Counting the levels of NH⁷⁺ under −8/9 at R = 3

An electron in ℝ³ has H = −½Δ − 7/r_A − 1/r_B in atomic units, with A and B fixed 3 apart. How many states, not counting spin, lie below E = −8/9?

Intervals for energies are rounded outwards (lower ends down, upper ends up). The percentage comes from the printed numbers.

The united atom, of charge 8, has n < 6 there, or 1 + 4 + 9 + 16 + 25 = 55 states. The classical phase space holds 69.2. None of this is a proof.

With ξ = (r_A+r_B)/3, η = (r_B−r_A)/3 and axial angular momentum ±m, 2r_Ar_B(H + 8/9) splits into
X = −∂(ξ²−1)∂ + m²/(ξ²−1) + 4(ξ²−1) − 24ξ and Y = −∂(1−η²)∂ + m²/(1−η²) + 4(1−η²) − 18η.
Its positive prefactor keeps the number of negative directions, so each pair of eigenvalues with αᵢ + βⱼ < 0 is one level under −8/9, whose united-atom name has l = j+m and n = i+l+1. On Laguerre and Legendre series X and Y are diagonal plus squares. Dropping all squares gives αᵢ ≥ 4(2i+m+1) − m²/4 − 54 and βⱼ ≥ l(l+1) − 18. Keeping the squares among the first N and L coefficients raises these floors, and setting the other coefficients to zero gives ceilings. That brackets the number of levels at each m:
N | L | m=0 | m=1 | m=2 | m=3 | m=4 | m≥5 | states | time
0 | 0 | 0–50 | 0–39 | 0–28 | 0–19 | 0–11 | 0–8 | 0–260 | 1 ms
2 | 3 | 6–45 | 5–31 | 5–20 | 3–12 | 1–4 | 0–1 | 34–181 | 9 ms
3 | 5 | 12–37 | 9–24 | 6–12 | 3–5 | 1 | 0 | 50–121 | 10 ms
4 | 7 | 16–26 | 12–16 | 7–9 | 3 | 1 | 0 | 62–84 | 10 ms
5 | 9 | 18–23 | 12–14 | 7–8 | 3 | 1 | 0 | 64–75 | 20 ms
6 | 12 | 18–21 | 12–13 | 7 | 3 | 1 | 0 | 64–69 | 20 ms
8 | 16 | 18 | 12 | 7 | 3 | 1 | 0 | 64 | 30 ms

Here are the eigenvalues, each certified to a unit in its last place, and the last β with which each α has a negative sum. All of them grow with m, so the first empty m ends the list.
m = 0: α = −34.5, −26.0, −19.0, −9.6, 2.5, 16.6, …; β = −11.5, 0.9, 10.8, 17.6, 24.1, 33.4, 45.0, …. −34.5 pairs up to 33.4 (1sσ to 6hσ); −26.0 pairs up to 24.1 (2sσ to 6gσ); −19.0 pairs up to 17.6 (3sσ to 6fσ); −9.6 pairs up to 0.9 (4sσ, 5pσ); 2.5 pairs up to −11.5 (5sσ).
m = 1: α = −34.2, −24.8, −15.5, −4.4, 8.9, …; β = −4.5, 6.8, 15.8, 23.8, 33.3, 44.9, …. −34.2 pairs up to 33.3 (2pπ to 6hπ); −24.8 pairs up to 23.8 (3pπ to 6gπ); −15.5 pairs up to 6.8 (4pπ, 5dπ); −4.4 pairs up to −4.5 (5pπ).
m = 2: α = −33.58, −22.98, −12.00, 0.56, …; β = 2.92, 13.60, 23.05, 33.08, 44.89, …. −33.58 pairs up to 33.08 (3dδ to 6hδ); −22.98 pairs up to 13.60 (4dδ, 5fδ); −12.00 pairs up to 2.92 (5dδ).
m = 3: α = −32.61, −20.88, −8.50, …; β = 11.20, 21.97, 32.72, …. −32.61 pairs up to 21.97 (4fφ, 5gφ); −20.88 pairs up to 11.20 (5fφ).
m = 4: α = −31.4, −18.6, …; β = 20.6, 32.2, …. −31.4 pairs up to 20.6 (5gγ).
m = 5: α = −30.0, …; β = 31.5, …. No sum is negative.
That makes exactly 18 + 2×(12 + 7 + 3 + 1) = 64 states.

Compared with the united atom, 6fσ, 6hπ, 6hσ, 6hδ, 6gπ and 6gσ have sunk below −8/9. As 64 > 55, merging the nuclei, which does bound the ground state from below, fails for excited ones. The last level in is 6hδ, in [−0.9026, −0.9025], and the first out is 6gδ, in [−0.8870, −0.8869]. Phase space was 8.1% too high.

At R = 6, X's last terms become 16(ξ²−1) − 48ξ, and Y's 16(1−η²) − 36η.
m = 0: α = −48.1, −38.8, −24.9, −7.4, 13.1, 36.1, …; β = −25.1, −4.3, 13.4, 27.5, 36.2, 43.2, 53.7, …. −48.1 pairs up to 43.2 (1sσ to 6hσ); −38.8 pairs up to 36.2 (2sσ to 6gσ); −24.9 pairs up to 13.4 (3sσ to 5dσ); −7.4 pairs up to −4.3 (4sσ, 5pσ); 13.1 pairs up to −25.1 (5sσ).
m = 1: α = −45.7, −33.1, −17.1, 2.0, 23.8, …; β = −13.9, 5.5, 21.6, 33.9, 43.1, 53.7, …. −45.7 pairs up to 43.1 (2pπ to 6hπ); −33.1 pairs up to 21.6 (3pπ to 5fπ); −17.1 pairs up to 5.5 (4pπ, 5dπ); 2.0 pairs up to −13.9 (5pπ).
m = 2: α = −42.39, −27.36, −9.45, 11.20, …; β = −2.40, 15.67, 30.48, 42.26, 53.64, …. −42.39 pairs up to 42.26 (3dδ to 6hδ); −27.36 pairs up to 15.67 (4dδ, 5fδ); −9.45 pairs up to −2.40 (5dδ).
m = 3: α = −38.6, −21.5, −1.9, …; β = 9.6, 26.5, 40.6, …. −38.6 pairs up to 26.5 (4fφ, 5gφ); −21.5 pairs up to 9.6 (5fφ).
m = 4: α = −34.4, −15.6, …; β = 22.1, 38.3, …. −34.4 pairs up to 22.1 (5gγ).
m = 5: α = −30.0, …; β = 35.5, …. No sum is negative.
That makes exactly 17 + 2×(11 + 7 + 3 + 1) = 61 states. From R = 3, the list loses 6gπ and 6fσ.

At R = 12, X's last terms become 64(ξ²−1) − 96ξ, and Y's 64(1−η²) − 72η.
m = 0: α = −86.0, −62.2, −33.2, −0.3, 36.1, 75.6, …; β = −52.8, −15.9, 17.6, 47.0, 71.3, 80.5, 88.4, …. −86.0 pairs up to 80.5 (1sσ to 6hσ); −62.2 pairs up to 47.0 (2sσ to 5fσ); −33.2 pairs up to 17.6 (3sσ to 5dσ); −0.3 pairs up to −15.9 (4sσ, 5pσ); 36.1 pairs up to −52.8 (5sσ).
m = 1: α = −75.5, −48.8, −17.7, 17.0, 55.1, …; β = −33.5, 1.8, 33.4, 60.6, 81.3, …. −75.5 pairs up to 60.6 (2pπ to 5gπ); −48.8 pairs up to 33.4 (3pπ to 5fπ); −17.7 pairs up to 1.8 (4pπ, 5dπ); 17.0 pairs up to −33.5 (5pπ).
m = 2: α = −64.6, −35.4, −2.3, 34.2, …; β = −14.0, 19.6, 49.3, 74.0, …. −64.6 pairs up to 49.3 (3dδ to 5gδ); −35.4 pairs up to 19.6 (4dδ, 5fδ); −2.3 pairs up to −14.0 (5dδ).
m = 3: α = −53.3, −21.9, 13.2, …; β = 5.8, 37.7, 65.4, …. −53.3 pairs up to 37.7 (4fφ, 5gφ); −21.9 pairs up to 5.8 (5fφ).
m = 4: α = −41.8, −8.2, …; β = 25.8, 56.0, …. −41.8 pairs up to 25.8 (5gγ).
m = 5: α = −30.0, …; β = 46.1, …. No sum is negative.
That makes exactly 16 + 2×(10 + 6 + 3 + 1) = 56 states. From R = 3, the list loses 6hδ, 6hπ, 6gπ, 6gσ and 6fσ.